Two bosons and an impurity in a one-dimensional trap

Two identical bosons A of mass 1 and an atom B of mass 3 move on a continuous line, each in a harmonic trap with ħ = ω = 1. Pairs repel by gδ(x − x′), with g(AA) = 10 and g(AB) = 5. E is the third level of odd parity of the internal motion, without the centre of mass's ½.

Bounds are rounded outwards (lower ones down, upper ones up). Gaps come from the printed numbers.

In mass-scaled coordinates this is a plane oscillator, where a pair of reduced mass μ makes a δ line of strength γ = g√μ: 10√(1/2) = 7.0711 for AA and 5√(3/4) = 4.3301 for AB. Each ordering fills a wedge of angle φ, with cos²φ = (1/2) × (3/4)/1² = 3/8 (52.24°) for AAB and cos²φ = (3/4) × (3/4)/3² = 1/16 (75.52°) for ABA. Free levels are 2, 4, 4, 6, 6, 6, 8, 8, …, and hard cores on all three pairs give 3 + 180°/52.24° in AAB, so 4 ≤ E ≤ 6.446.

In the free states with (3, 0) and (1, 2) quanta along and across AA, √π V = 7.0711 × [[1, 0], [0, 1/2]] + 2 × 4.3301 × [[0.2725, −0.0254], [−0.0254, 0.5830]] ≈ [[9.431, −0.220], [−0.220, 8.584]], with eigenvalues 8.530 and 9.485, so first order estimates 4 + 9.485/√π = 9.351, beyond even the hard-core value.

Weinstein weakens each line by letting it act on only n Hermite modes. With G their free resolvent, each negative eigenvalue of 1/γ + G(ε) is a level lifted above ε. Take ε = 4.93 and the mode x exp(−x²/2), which leaves 3.43 for the motion across. On one line G = Γ(−1.465)/2Γ(−0.965) = −0.04194. Between lines whose directions differ by θ, √π G = Σⱼ C(2j, j) 4⁻ʲ cos²ʲ⁻¹θ (cos²θ − 2j sin²θ)/(2j + 2 − ε):
AA and AB, θ = 52.24°: √(3/8) × [−1/2.93 + (7/16)/0.93 − (153/512)/1.07 − (1215/8192)/3.07 − 0.0667/5.07 + …], so the whole series gives G = −0.07519
AB and the other AB, θ = 180° − 75.52°: −√(1/16) × [−1/2.93 + (29/32)/0.93 − (177/2048)/1.07 − 0.00679/3.07 − 0.000497/5.07 + …], so G = −0.07759.
On AA and the normalized sum of the AB modes (whose coupling to AA gains √2), 1/γ + G = [[0.14142 − 0.04194, −0.10633], [−0.10633, 0.23094 − 0.04194 − 0.07759]], with eigenvalues −0.0011 and 0.212. Of three free levels under 4.93, two can stay, so E ≥ 4.93. At 4.98, [[0.130, −0.122], [−0.122, 0.148]] lifts zero of three, too few.

Rayleigh–Ritz with polynomials in each wedge's polar coordinates gives upper bounds. Gaps are relative to the shift from 4, about 1.80.
n | trial functions | lower | upper | gap | time
1 | hard cores | 4.93 | 6.45 | 84% | 60 ms
2 | hard cores | 5.42 | 6.45 | 57% | 50 ms
4 | 40 | 5.798 | 5.812 | 0.78% | 50 ms
8 | 84 | 5.80440 | 5.80484 | 0.024% | 70 ms
16 | 180 | 5.804783 | 5.804831 | 0.0027% | 0.12 s
32 | 288 | 5.8048243 | 5.8048308 | 0.00036% | 0.38 s
So 5.8048243 ≤ E ≤ 5.8048308. Eight modes give 5.268 without AA (whose trial ⟨V⟩ is 0.284) and 4.850 without AB (whose trial ⟨V⟩ is 0.260).

The same methods enclose the other low levels of this symmetry.
level | free | bounds (lower at n = 8) | all cores hard
lowest | 2 | [3.885614, 3.885699] | 1 + 180°/52.24° ≈ 4.446 in AAB
second | 4 | [5.407086, 5.407092] | 1 + 360°/75.52° ≈ 5.767 in ABA
fourth | 6 | [7.201685, 7.201688] | 3 + 360°/75.52° ≈ 7.767 in ABA
fifth | 6 | [7.391496, 7.391524] | 1 + 360°/52.24° ≈ 7.891 in AAB
sixth | 6 | [7.7357, 7.7372] | 5 + 180°/52.24° ≈ 8.446 in AAB

Scaling all couplings:
g(AA), g(AB) | lower at n = 16 | upper
1, 0.5 | 4.4403557 | 4.4403581
5, 2.5 | 5.366718 | 5.366761
20, 10 | 6.105084 | 6.105117
100, 50 | 6.376549 | 6.376562